Ground-state bootstrap of a soft mode with two components

On the whole of ℝ², with ħ = 1, H = ½(p_x² + p_y²) + V and
  V = (x² + y²) + 0.1(x² + y²)² − 0.25x²y² + (x + y) − x².
Bound the ground energy E₀ on both sides.

Bounds, including derived ones, are rounded outwards (lower ones down, upper ones up). Widths, growth factors and percentages come from the printed numbers, and keep two significant digits.

Expanded, V = 0.1x⁴ − 0.05x²y² + 0.1y⁴ + y² + x + y. The partial derivatives of V are
  V_x = 0.4x³ − 0.1xy² + 1
  V_y = −0.1x²y + 0.4y³ + 2y + 1
Stationarity, ⟨[H, O]⟩ = 0, gives
  O = xp_x: ⟨p_x²⟩ = 0.4⟨x⁴⟩ − 0.1⟨x²y²⟩ + ⟨x⟩
  O = yp_y: ⟨p_y²⟩ = −0.1⟨x²y²⟩ + 0.4⟨y⁴⟩ + 2⟨y²⟩ + ⟨y⟩
  O = p_x: 0.4⟨x³⟩ − 0.1⟨xy²⟩ + 1 = 0
  O = p_y: −0.1⟨x²y⟩ + 0.4⟨y³⟩ + 2⟨y⟩ + 1 = 0
So E₀ = ⟨ε⟩, with ε = 0.3x⁴ − 0.15x²y² + 0.3y⁴ + 2y² + 1.5x + 1.5y.

Every state has ⟨O†O⟩ ≥ 0, and the ground state also has ⟨O†[H, O]⟩ ≥ 0, as O cannot lower its energy. For O = ∂_x + W, with a polynomial W, these are ⟨P⟩ ≥ 0 and ⟨N⟩ ≥ 0, where
  P = xV_x + W² − W_x, N = ½V_xx − 2WV_x + 0.5|∇W|², and likewise in the other variables.

From below:
  O = ∂_x + 1.1 + 0.47x + 0.04y − 0.35x² + 0.09y²: P₁ = 0.5225x⁴ − 0.163x²y² + 0.0081y⁴ − 0.329x³ − 0.028x²y + 0.0846xy² + 0.0072y³ − 0.5491x² + 0.0376xy + 0.1996y² + 2.734x + 0.088y + 0.74
  O = ∂_y + 0.64 + 0.01x + 1.4y + 0.02x² − 0.11y²: P₂ = 0.0004x⁴ − 0.1044x²y² + 0.4121y⁴ + 0.0004x³ + 0.056x²y − 0.0022xy² − 0.308y³ + 0.0257x² + 0.028xy + 3.8192y² + 0.0128x + 3.012y − 0.9904
  ε − 0.493P₁ − 0.495P₂ + 0.043V_x − 0.001V_y = 0.0422095x⁴ − 0.017963x²y² + 0.0920172y⁴ + 0.179199x³ − 0.013816x²y − 0.0449188xy² + 0.1485104y³ + 0.2579848x² − 0.0323968xy + 0.0110932y² + 0.145802x − 0.036324y + 0.167428
This equals 0.134 + vᵀGv, where the positive pivots of G's Gaussian elimination show that it is a sum of squares:
  v = (y², x², y, x, 1), G = [0.0920172, −0.0089815, 0.0742552, −0.0224594, −0.025; −0.0089815, 0.0422095, −0.006908, 0.0895995, 0.033; 0.0742552, −0.006908, 0.0610932, −0.0161984, −0.018162; −0.0224594, 0.0895995, −0.0161984, 0.1919848, 0.072901; −0.025, 0.033, −0.018162, 0.072901, 0.033428], pivots ≈ 0.092, 0.041, 0.0012, 4.1×10⁻⁴, 0.0011
Hence E₀ ≥ 0.134.

From above:
  O = ∂_x + 1.5x: N₃ = −1.2x⁴ + 0.3x²y² + 0.6x² − 0.05y² − 3x + 1.125
  O = ∂_y + 1.6y: N₄ = 0.32x²y² − 1.28y⁴ − 0.05x² − 5.8y² − 3.2y + 2.28
  −ε − 0.4N₃ − 0.34N₄ + 0.8V_x + 0.22V_y = 0.18x⁴ − 0.0788x²y² + 0.1352y⁴ + 0.32x³ − 0.022x²y − 0.08xy² + 0.088y³ − 0.223x² − 0.008y² − 0.3x + 0.028y − 0.2052
This equals −0.46 + vᵀGv:
  v = (y², xy, x², y, x, 1), G = [0.1352, 0, −0.0435, 0.044, −0.0506, −0.0207; 0, 0.0082, 0, 0.0106, 0.0068, 0.0098; −0.0435, 0, 0.18, −0.0178, 0.16, −0.187; 0.044, 0.0106, −0.0178, 0.0334, −0.0098, 0.014; −0.0506, 0.0068, 0.16, −0.0098, 0.151, −0.15; −0.0207, 0.0098, −0.187, 0.014, −0.15, 0.2548], pivots ≈ 0.14, 0.0082, 0.17, 0.0053, 0.0018, 0.011
Hence E₀ ≤ 0.46.

Give weight 1 to x and y and weight 2 to each momentum. Both conditions, for all O up to a total weight, and stationarity, for products of two such O, form a semidefinite program in the moments. Its least and greatest ⟨H⟩ bound E₀, and its duals are checked exactly. The width between the bounds is relative to the zero-point energy, E₀ − min V ≈ 1.46.

constraints | free moments | lower | upper | width | seconds
⟨V⟩ with position moments only | 14 | −1.2855 | none | — | 0.009
weight 2, without ⟨O†[H, O]⟩ ≥ 0 | 11 | 0.137 | none | — | 0.01
weight 2 (8 operators) | 17 | 0.137 | 0.34 | 0.14 | 0.02
weight 3 (16 operators) | 35 | 0.1714 | 0.1747 | 0.0023 | 0.07
weight 4 (30 operators) | 52 | 0.1727094 | 0.172795 | 5.9×10⁻⁵ | 0.4
weight 5 (50 operators) | 85 | 0.17271670 | 0.17271673 | 2.1×10⁻⁸ | 2

Trial states give E₀ ≤ 0.17329 (Hartree product) and E₀ ≤ 0.17271672 (44 oscillator states a variable). The bootstrap's upper bound passes the first at weight 4.

With constraints left out at weight 3, each bound's distance from the opposite end of the best interval, [0.17271670, 0.17271672], grows by the factor in brackets:

restriction | lower | upper
momenta appear in no product | 0.1698 (×2.2) | 0.34 (×84)
no O above weight 2 mixes variables | 0.1701 (×2.0) | 0.1777 (×2.5)
⟨O†O⟩ only without momenta | −0.42 (×450) | 0.212 (×20)
⟨O†[H, O]⟩ ≥ 0 only to weight 2, stationarity kept | 0.137 (×27) | 0.34 (×84)
⟨O†O⟩ only to weight 2 | 0.137 (×27) | 0.268 (×48)

The same constraints bound other means. The further columns are uncertified.

mean of | certified at weight 3 | a loose optimum at weight 2, without ⟨O†[H, O]⟩ ≥ 0 | Hartree product state
x | [−1.1196, −1.1157] | −1.10 | −1.12
y | [−0.43837, −0.43787] | −0.43 | −0.44
x² | [1.6419, 1.6485] | 1.61 | 1.64
y² | [0.51344, 0.51435] | 0.52 | 0.51
xy | [0.4960, 0.4983] | 0.48 | 0.49
x⁴ | [4.660, 4.683] | 4.52 | 4.67
p_x² | [0.6610, 0.6662] | 0.62 | 0.67

The covariance of x and y is in [0.0052, 0.0098], so they are correlated. A Gaussian with variances 0.36 and 0.32, centred at (−1.1, −0.44), gives E₀ ≤ 0.1895, above the best upper bound by 1.1% of the zero-point energy. The harmonic approximation min V + ½Σω, with min V ≈ −1.2854 and ω ≈ 1.427, 1.529, gives 0.1926, which is provably too high.